Entropy of the four-colouring problem on a two-dimensional net with coordination 4 and 5

The infinite net has sites A, B and C in each cell (x,y). The bonds are A–A(0,1), A–B, A–B(1,0), A–C(0,−1), B–B(0,1), B–C, C–C(0,1) and their translates, where a bare letter means cell 0. Each site has one of the colours a, b, c, d, and δᵢⱼ is 1 for equal colours and 0 otherwise. The Boltzmann weight has a factor (1 − δᵢⱼ) for each bond. Z sums these weights on a box of N sites with free boundaries. Bound p = lim (ln Z)/N, the entropy per site.

Bounds are rounded outwards (lower ones down, upper ones up). Gaps and percentages come from the printed numbers.

Label sublattices by y mod 2, and give the states a, b, c, d independent probabilities (1/2, 0, 1/2, 0) on A₀, B₁ and C₀; (0, 1/2, 0, 1/2) on A₁, B₀ and C₁, which breaks no exclusion. No state has an entropy above p, so p ≥ 0.6931.

Order the sites by y, then x, then letter, and write the weight as a product of one factor W per site, which depends on that site and on a few earlier ones, its shield. Summing over the last site turns its W into a number R(shield), and so on backwards, so each site multiplies Z by between min R and max R. Moving a positive factor from some sites in one W to their translates in another leaves p unchanged, and can make R more even. Each site is numbered 0, and its shield 1, 2, … is the first k of its list, but always includes those before the semicolon, with which it interacts.
A: C(0,−1), A(0,−1); A(−1,0), B(1,−1), B(0,−1), C(1,−1), A(1,−1), C(−1,0), B(2,−1)
B: A, A(−1,0), B(0,−1); C(0,−1), C(−1,0), B(−1,0), B(1,−1), C(1,−1), C(−2,0)
C: B, C(0,−1); A, C(−1,0), A(−1,0), B(1,−1), C(1,−1), B(−1,0), A(1,−1)
Shield states are listed up to permuting the colours. States that break an exclusion within the shield cannot occur, and are left out.

With nothing moved, only the sites that interact with site 0 matter.
A: W = (1 − δ₀₁)(1 − δ₀₂), so R(aa) = 3, R(ab) = 2.
B: W = (1 − δ₀₁)(1 − δ₀₂)(1 − δ₀₃), so R(aaa) = 3, R(aab) = R(aba) = R(abb) = 2, R(abc) = 1.
C: W = (1 − δ₀₁)(1 − δ₀₂), so R(aa) = 3, R(ab) = 2.
Hence 2 × 1 × 2 ≤ e^(3p) ≤ 3 × 3 × 3, and 0.462 ≤ p ≤ 1.099.

At k = 3, move factors from 1,2 of A to 0,3 of C and 1,2 of B to 0,3 of A.
A: W = (1 − δ₀₁)(1 − δ₀₂) · (2/3)^(−δ₀₃ + δ₁₂), so R(aaa) = R(aba) = R(abb) = 3×2/3 = 2, R(aab) = 1 + 2×2/3 = 7/3, R(abc) = 3/2 + 1 = 5/2.
B: W = (1 − δ₀₁)(1 − δ₀₂)(1 − δ₀₃) · (2/3)^δ₁₂, so R(aaa) = R(aba) = R(abb) = 3×2/3 = 2, R(aab) = 2×2/3 = 4/3, R(abc) = 1.
C: With the exclusion already obeyed on 1–3 and 2–3, W = (1 − δ₀₁)(1 − δ₀₂) · (3/2)^δ₀₃, so R(aab) = 3/2 + 2 = 7/2, R(abc) = 3/2 + 1 = 5/2.
Hence 2 × 1 × 5/2 ≤ e^(3p) ≤ 5/2 × 2 × 7/2, and 0.536 ≤ p ≤ 0.955.

At k = 5, move factors from 1,2 of A to 0,3 of C; 1,3 of B to 0,5 of A and 1,2 of C to 0,4 of B.
A: With the exclusion already obeyed on 2–4, 1–5 and 2–5, W = (1 − δ₀₁)(1 − δ₀₂) · (5/7)^(−δ₀₅ + δ₁₂), so R(aaabb) = R(aaabc) = R(aabbb) = R(aabbc) = R(aabcb) = R(aabcc) = R(aabcd) = 1 + 2×5/7 = 17/7, and otherwise R = 12/5.
B: With the exclusion already obeyed on 1–4 and 3–4, W = (1 − δ₀₁)(1 − δ₀₂)(1 − δ₀₃) · (5/7)^(−δ₀₄ + δ₁₃), so R(aaaba) = R(aaabb) = R(aaabc) = 1 + 2×5/7 = 17/7, R(ababa) = R(ababb) = R(ababc) = 2×5/7 = 10/7, R(abaca) = R(abacb) = R(abacc) = R(abacd) = 1 + 5/7 = 12/7, R(abcba) = R(abcbb) = R(abcbc) = R(abcbd) = 1, R(abcda) = R(abcdb) = R(abcdc) = R(abcdd) = 7/5, and otherwise R = 12/5.
C: With the exclusion already obeyed on 1–3, 2–3 and 1–5, W = (1 − δ₀₁)(1 − δ₀₂) · (7/5)^(δ₀₃ − δ₁₂), so R(aabab) = R(aabac) = R(aabbb) = R(aabbc) = R(aabcb) = R(aabcc) = R(aabcd) = 1 + 2×5/7 = 17/7, and otherwise R = 12/5.
Hence 12/5 × 1 × 12/5 ≤ e^(3p) ≤ 17/7 × 17/7 × 17/7, and 0.583 ≤ p ≤ 0.888.

Next, arbitrary moved factors are optimized for each side separately, the lower one by a local search. The upper bound is then the Markov entropy decomposition, which replaces the entropy per site by that of a site given its shield. Gaps are relative to Δ ≈ 0.795, the midpoint of the best bounds.
k | shield states | p ≥ | p ≤ | gap/Δ | time
2 | 9 | 0.462 | 1.099 | 80% | 0.07 s
3 | 12 | 0.536 | 0.945 | 51% | 0.08 s
4 | 24 | 0.615 | 0.882 | 34% | 0.1 s
5 | 64 | 0.689 | 0.849 | 20% | 0.1 s
6 | 184 | 0.729 | 0.834 | 13% | 0.2 s
7 | 599 | 0.762 | 0.830 | 8.6% | 0.4 s
8 | 1,787 | 0.770 | 0.817 | 5.9% | 2 s
9 | 6,001 | 0.776 | 0.814 | 4.8% | 8 s

Adding B(0,−1) for A, C(−1,0) for B and A(−1,0) for C at k = 5 divides the gap by 1.7, while adding B(2,−1) for A, C(−2,0) for B and A(1,−1) for C at k = 9 removes 19% of it. The table's lower bounds first beat the product state's at k = 6. The Bethe approximation, 0.7534, lies 2.8% of Δ below the best lower bound. At k = 7, the upper bound is 1.099 with nothing moved, no better with one-site factors, 0.844 with pairs, 0.838 with triples and 0.830 with four-site factors, as with all factors.